Ground-state bootstrap of coupled anharmonic modes

On the whole of ℝ², with ħ = 1, H = ½(p_x² + p_y²) + V and
  V = 0.5x⁴ + 0.5y⁴ + 0.25x²y − 0.5x²y².
Bound the ground energy E₀ on both sides.

Bounds, including derived ones, are rounded outwards (lower ones down, upper ones up). Widths, growth factors and percentages come from the printed numbers, and keep two significant digits.

The ground state is invariant under x → −x. The partial derivatives of V are
  V_x = 2x³ − xy² + 0.5xy
  V_y = −x²y + 2y³ + 0.25x²
Stationarity, ⟨[H, O]⟩ = 0, gives
  O = xp_x: ⟨p_x²⟩ = 2⟨x⁴⟩ − ⟨x²y²⟩ + 0.5⟨x²y⟩
  O = yp_y: ⟨p_y²⟩ = −⟨x²y²⟩ + 2⟨y⁴⟩ + 0.25⟨x²y⟩
  O = p_y: −⟨x²y⟩ + 2⟨y³⟩ + 0.25⟨x²⟩ = 0
So E₀ = ⟨ε⟩, with ε = 1.5x⁴ − 1.5x²y² + 1.5y⁴ + 0.625x²y.

Every state has ⟨O†O⟩ ≥ 0, and the ground state also has ⟨O†[H, O]⟩ ≥ 0, as O cannot lower its energy. For O = ∂_x + W, with a polynomial W, these are ⟨P⟩ ≥ 0 and ⟨N⟩ ≥ 0, where
  P = xV_x + W² − W_x, N = ½V_xx − 2WV_x + 0.5|∇W|², and likewise in the other variables.

From below:
  O = ∂_x + 0.8x: P₁ = 2x⁴ − x²y² + 0.5x²y + 0.64x² − 0.8
  O = ∂_y − 0.1 + 0.8y + 0.4x² − 0.1y²: P₂ = 0.16x⁴ − 1.08x²y² + 2.01y⁴ + 0.89x²y − 0.16y³ − 0.08x² + 0.66y² + 0.04y − 0.79
  ε − 0.5P₁ − 0.5P₂ = 0.42x⁴ − 0.46x²y² + 0.495y⁴ − 0.07x²y + 0.08y³ − 0.28x² − 0.33y² − 0.02y + 0.795
This equals 0.56 + vᵀGv, where the positive pivots of G's Gaussian elimination show that it is a sum of squares:
  v = (y², x², y, 1), G = [0.495, −0.23, 0.04, −0.17; −0.23, 0.42, −0.035, −0.14; 0.04, −0.035, 0.01, −0.01; −0.17, −0.14, −0.01, 0.235], pivots ≈ 0.50, 0.31, 0.0059, 0.013
Hence E₀ ≥ 0.56.

From above:
  O = ∂_x + 2.4x: N₃ = −9.6x⁴ + 4.8x²y² − 2.4x²y + 3x² − 0.5y² + 0.25y + 2.88
  O = ∂_y + 2.4y: N₄ = 4.8x²y² − 9.6y⁴ − 1.2x²y − 0.5x² + 3y² + 2.88
  −ε − 0.2N₃ − 0.2N₄ − 0.1V_y = 0.42x⁴ − 0.42x²y² + 0.42y⁴ + 0.195x²y − 0.2y³ − 0.525x² − 0.5y² − 0.05y − 1.152
This equals −1.9 + vᵀGv:
  v = (y², x², y, 1), G = [0.42, −0.21, −0.1, −0.28; −0.21, 0.42, 0.0975, −0.2625; −0.1, 0.0975, 0.06, −0.025; −0.28, −0.2625, −0.025, 0.748], pivots ≈ 0.42, 0.32, 0.029, 0.014
Hence E₀ ≤ 1.9.

Give weight 1 to x and y and weight 2 to each momentum. Both conditions, for all O up to a total weight, and stationarity, for products of two such O, form a semidefinite program in the moments. Its least and greatest ⟨H⟩ bound E₀, and its duals are checked exactly. The width between the bounds is relative to the zero-point energy, E₀ − min V ≈ 0.985.

constraints | free moments | lower | upper | width | seconds
⟨V⟩ with position moments only | 8 | −0.0036 | none | — | 0.02
weight 2, without ⟨O†[H, O]⟩ ≥ 0 | 7 | 0.591 | none | — | 0.03
weight 2 (8 operators) | 10 | 0.591 | 1.753 | 1.2 | 0.04
weight 3 (16 operators) | 20 | 0.9751 | 1.041 | 0.067 | 0.08
weight 4 (30 operators) | 30 | 0.981014 | 0.9827 | 0.0017 | 0.2
weight 5 (50 operators) | 48 | 0.98109756 | 0.9811034 | 5.9×10⁻⁶ | 0.6
weight 6 (80 operators) | 65 | 0.981098164 | 0.981098202 | 3.9×10⁻⁸ | 2

Trial states give E₀ ≤ 0.9867 (Hartree product) and E₀ ≤ 0.981098170 (44 oscillator states a variable). The bootstrap's upper bound passes the first at weight 4.

With constraints left out at weight 4, each bound's distance from the opposite end of the best interval, [0.981098164, 0.981098170], grows by the factor in brackets:

restriction | lower | upper
momenta appear in no product | 0.969 (×140) | 1.725 (×460)
no product of two momenta | 0.98069 (×4.8) | 0.9831 (×1.2)
⟨O†[H, O]⟩ ≥ 0 only to weight 3, stationarity kept | 0.9752 (×70) | 1.041 (×37)
⟨O†O⟩ only to weight 3 | 0.9761 (×59) | 1.006 (×16)
no O of weight 4 acts on x | 0.9777 (×40) | 1.017 (×22)

The same constraints bound other means. The further columns are uncertified.

mean of | certified at weight 4 | a loose optimum at weight 2, without ⟨O†[H, O]⟩ ≥ 0 | Hartree product state
y | [−0.0703, −0.0680] | −0.051 | −0.061
x² | [0.3980, 0.4008] | 0.6364 | 0.39
y² | [0.3975, 0.4002] | 0.63 | 0.39
x²y² | [0.1738, 0.1768] | 0.40 | 0.16
x⁴ | [0.4246, 0.4263] | 0.4051 | 0.41
p_x² | [0.6523, 0.6538] | 0.39 | 0.66

The loose optimum has ⟨x⁴⟩/⟨x²⟩² = 1.00, as if |x| took a single value, while the true ratio is in [2.643, 2.692]. A Gaussian with variances 0.37 and 0.37, centred at (0, −0.05), gives E₀ ≤ 1.0157, above the best upper bound by 3.5% of the zero-point energy. The harmonic approximation min V + ½Σω, with min V ≈ −0.0036 and ω ≈ 0.383, 1.059, gives 0.7174, which is provably too low.